When do the charges 3 and −4 bind the state (0,2,1)?

An electron in ℝ³ has H = −½Δ − 3/r_A + 4/r_B in atomic units, with A and B fixed R apart. In ξ = (r_A+r_B)/R and η = (r_B−r_A)/R, that state has axial angular momentum m = 1, no node in ξ and 2 nodes in η. We enclose the critical distance R* beyond which its energy E is negative.

Bounds are rounded outwards (lower ones down, upper ones up). Gaps and percentages come from the printed bounds, and the last table's shares are rounded down.

Far apart it is A's n = 4 parabolic state with n₁ = 0 and n₂ = 2, and E ≈ −9/32 + 4/R + 16/R², whose first two terms cancel at R = 128/9. By scaling, a level once bound stays so as R grows. At zero energy, 2r_Ar_B·H splits into X = −∂(ξ²−1)∂ + 1/(ξ²−1) + Rξ and Y = −∂(1−η²)∂ + 1/(1−η²) − 7Rη. The state is bound exactly when X's lowest eigenvalue α and Y's third β have α + β < 0.
Put κ² = 2R and x = κ(ξ−1). Expand in Laguerre functions, f = √x e^(−x/2) Σ cₖLₖ⁽¹⁾(x), whose squared norms go as the binomials C(k+1,1). X is the diagonal κ(2k+2) + κ²/2 + ¼, plus D†D with D = x d/dx + ½, minus 0.5κ/(x+2κ). D†D is a sum of squares, Σ ¼C(k+1,1)[k·cₖ₋₁ − (k+2)cₖ₊₁]². The last term is −1/4 plus more squares, since f²x/(x+2κ) is the minimum of (f−d)² + xd²/(2κ) over a second series d with coefficients dₖ. On series Σ (2l+1)uₗPₗ⁽¹⁾(η) of associated Legendre functions, Y has the form Σ C(l+1,2)[(2l+1)(l²+l−7R)uₗ² + 7R(l+2)(uₗ−uₗ₊₁)²]. Dropping squares lowers every eigenvalue, setting coefficients to zero raises it, and the negative pivots of Gaussian elimination count a form's negative eigenvalues. Forms are shown rounded, but their pivots come from the exact ones.

Take κ = 5.6, so R = 15.68, and drop the squares that reach k ≥ 3 or l ≥ 13. X − 26 leaves a tail ≥ 34.4 and
0.88c₀² + 24.16c₁² + 69.84c₂² + 0.25(2c₁)² + 0.5(c₀ − 3c₂)² + 0.25(c₀ − d₀)² + 0.5(c₁ − d₁)² + 0.75(c₂ − d₂)² + 0.04464(d₀ − d₁)² + 0.1339(d₁ − d₂)²,
with the pivots 0.295 (d₀), 1.42 (c₀), 0.671 (d₁), 25.3 (c₁), 0.857 (d₂), 72.8 (c₂), so α ≥ 26. Y + 26 leaves a tail ≥ 98.2 and this matrix:
l | diagonal | to l+1 | pivot
1 | 84 | −329.3 | 84.0
2 | 480 | −1317 | −811
3 | 1596 | −3293 | 3736
4 | 4140 | −6586 | 1238
5 | 9240 | −11525 | −25804
6 | 18564 | −18440 | 23711
7 | 34440 | −27660 | 20100
8 | 59976 | −39514 | 21914
9 | 99180 | −54331 | 27931
10 | 157080 | −72442 | 51395
11 | 239844 | −94174 | 137737
12 | 235042 | – | 170653
With 2 negative pivots, β ≥ −26, so R* ≥ 15.68.

Take κ = 5.8, so R = 16.82, and zero the coefficients with k ≥ 3 or l ≥ 13. X − 30 leaves the form
−1.58c₀² + 20.04c₁² + 64.86c₂² + 0.25(2c₁)² + 0.5(c₀ − 3c₂)² + 0.75(2c₁)² + (3c₂)² + 0.25(c₀ − d₀)² + 0.5(c₁ − d₁)² + 0.75(c₂ − d₂)² + 0.04310(d₀ − d₁)² + 0.1293(d₁ − d₂)² + 0.2586d₂²,
with the pivots 0.293 (d₀), −1.04 (c₀), 0.667 (d₁), 24.2 (c₁), 1.11 (d₂), 80.8 (c₂), so α < 30. Y + 30 leaves this matrix:
l | diagonal | to l+1 | pivot
1 | 96 | −353.2 | 96.0
2 | 540 | −1413 | −760
3 | 1764 | −3532 | 4392
4 | 4500 | −7064 | 1659
5 | 9900 | −12363 | −20178
6 | 19656 | −19780 | 27230
7 | 36120 | −29670 | 21751
8 | 62424 | −42386 | 21951
9 | 102600 | −58281 | 20756
10 | 161700 | −77708 | −1953
11 | 245916 | −101021 | 3.34×10⁶
12 | 362700 | – | 359643
With 3 negative pivots, β < −30, so R* < 16.82.

With R tuned, longer cuts close in on R*:
Laguerre terms | Legendre terms | R* ≥ | R* < | gap/R* | time
2 | 4 | 6.22 | none | – | 10 ms
2 | 6 | 10 | 104 | 576% | 20 ms
2 | 8 | 13.7 | 18.6 | 30% | 20 ms
2 | 10 | 15.76 | 16.44 | 4.2% | 20 ms
3 | 12 | 16.312 | 16.323 | 0.067% | 20 ms
3 | 14 | 16.3195 | 16.3209 | 0.0086% | 30 ms
4 | 14 | 16.3195 | 16.3209 | 0.0086% | 20 ms
6 | 14 | 16.320689 | 16.320750 | 0.00037% | 40 ms
9 | 16 | 16.3207407 | 16.3207409 | 1.2×10⁻⁶% | 50 ms
The estimate 128/9 was 13% too small.

Past 16.3, separation at E < 0 encloses the energy:
R | E | share of −9/32, at least | large-R series
18 | [−0.0241, −0.0240] | 8.5% | −0.00965
21 | [−0.0610, −0.0609] | 21% | −0.0545
26 | [−0.106, −0.105] | 37% | −0.104
33 | [−0.146, −0.145] | 51% | −0.145
49 | [−0.193, −0.192] | 68% | −0.193
82 | [−0.231, −0.230] | 81% | −0.230